Is there a gap in a qutrit chain with the moves 02 ↔ 11 and 12 ↔ 21?

Each site of an infinite chain has the states |0⟩, |1⟩, |2⟩, and H = Σhᵢ, where hᵢ acts on 2 consecutive sites as P₁ + P₂ + (1/2)P₃, with orthogonal projectors on
P₁: |02⟩ − 2|11⟩
P₂: |12⟩ − 3|21⟩
P₃: the span of |01⟩, |10⟩, |20⟩
Bound Δ, the infimum of the positive spectrum over all finite defects and domain walls between zero-energy states.

All bounds are rounded outwards (lower ones down, upper ones up). The percentage width comes from the printed bounds, as does the percentage after “at least”, which is rounded down.

The moves conserve the count N(1) + 2N(2). Up to period 3, the repeating patterns on which no term acts are 0 and 2.

Upper bounds. H maps a finite defect in such patterns only to other shapes and positions of it, and any positive level among these is at least Δ (z is the Bloch phase per step, tried at ±1). A search of hundreds of defects for low levels gave these examples:
- …000 2 000… and …000 11 000… form a closed class, which stays in place. On it 10H = [[7,−4], [−4,18]]. Here the lowest level is (25 − √185)/20 ≤ 0.5700.
- …222 000… cannot move. On it H = 1/2.
- …222 1 222… only hops, in steps of 1. On it 10H = 10 − 3z − 3z⁻¹. At z = 1 this is 2/5.
- …000 222… reaches more than 1000 shapes. Keeping 3, 10, 40, 200, 1000 of them, always adding the narrowest neighbour (widths up to 3, 4, 5, 7, 8), and minimizing ⟨H²⟩/⟨H⟩, which ignores zero modes, gives Δ ≤ 0.0817, 0.07358, 0.073291, 0.0732730, 0.0732729.

On 3 sites, h₁+h₂ splits the strings on which it acts into connected classes:
001 (and 3 more with this spectrum): 1/2
002 011: [[2,−4], [−4,13]]/10, characteristic polynomial 10x² − 15x + 1, eigenvalues (15 − √185)/20, (15 + √185)/20
010 (and 2 more with this spectrum): 1
012 021 102 111: [[6,−3,0,0], [−3,11,0,−4], [0,0,7,−4], [0,−4,−4,16]]/10, characteristic polynomial 200x⁴ − 800x³ + 1056x² − 547x + 96, eigenvalues 0.402, 0.559, 1.10, 1.94
020 110 (and 1 more with this spectrum): [[7,−4], [−4,13]]/10, eigenvalues 1/2, 3/2
022 112 121 202 211: [[2,−4,0,0,0], [−4,9,−3,0,0], [0,−3,10,0,−3], [0,0,0,7,−4], [0,0,−3,−4,17]]/10, characteristic polynomial 5000x⁵ − 22500x⁴ + 35050x³ − 22375x² + 4973x − 4, eigenvalues 0.000807, 0.528, 0.762, 1.27, …
122 212 221: [[1,−3,0], [−3,10,−3], [0,−3,9]]/10, eigenvalues 0, 7/10, 13/10

A short certificate, checked exactly, is M = 0.185{h₁,h₂} + 0.815{h₂,h₃} + {h₁,h₃} + ΣᵢΣ_P aᵢ(P) g(P) Pᵢ ≥ 0, where h = Σg(P) P:
projector | g | a₁, a₂, a₃ | g − Σa
P₁ | 1 | 0.011, 0.21, 0.727 | 0.052
P₂ | 1 | 0.185, 0.45, 0.313 | 0.052
P₃ | 1/2 | 0.08, 0.367, 0.001 | 0.052
The anticommutators have total weight 1 at each distance up to 2, as in H², and farther terms commute and have products ≥ 0. So the translates of M add up to at most H² − 0.052H, and Δ ≥ 0.052.

Lower bounds. Let εₘ be the least nonzero level of m consecutive terms with open ends. Terms more than 1 apart commute, so their products are ≥ 0, and ‖h‖ ≤ 1. Squaring the block and adding its translates, as Knabe did, then gives Δ ≥ (mεₘ − 1)/(m − 1), which no length below makes positive. More flexibly, a semidefinite program makes Σᵢⱼhᵢhⱼ/(m − |i − j|) − γΣhᵢ/m + Y⊗1 − 1⊗Y ≥ 0 on the block, where Y acts on the excited states of m − 1 terms, within each class of strings that they connect. Over all translates Y cancels and only distant products are missing, so H² ≥ γH and Δ ≥ γ.
m | largest matrix | εₘ ≥ | in the class of | unknowns in Y | γ | seconds
2 | 5 | 0.000807 | 022 | 5 | fails (≈ −0.51) | 0.02
3 | 12 | 0.000826 | 0222 | 44 | 0.0716 | 0.08
4 | 30 | 0.000827 | 02222 | 252 | 0.073200 | 0.2
5 | 76 | 0.000827 | 022222 | 1552 | 0.0732693 | 1
6 | 196 | 0.000827 | 0222222 | – | not run | 0.2

What mattered at m = 5. Each version of that inequality is limited by a worst block state (uncertified), whose products at distance 0, 1, … add up to about the best γ, in units of its energy. With Y = 0 it has 51, 48, 1, ≈0, ≈0% of its energy on successive terms, whereas Y forces equal shares.
version | % of its energy in the leading parts of h | products by distance | γ
Y = 0 | P₁: 44, P₂: 43, P₃: 13 | 0.935, −1.181, 0.022, 0.001, ≈0 | none
no products beyond distance 1 | P₃: 61, P₁: 33, P₂: 6 | 0.6970, −0.6552 | 0.0417
full | P₃: 65, P₁: 33, P₂: 2 | 0.6751, −0.6189, 0.0163, 0.0007, ≈0 | 0.0732693

So 0.0732693 ≤ Δ ≤ 0.0732729, a width of 0.0049% of the upper bound. The level ε₆ ≤ 0.000828, with 52, 47, 1, ≈0, ≈0, ≈0% of its energy on successive terms, lies at least 98% below Δ: the ends put it inside the bulk gap.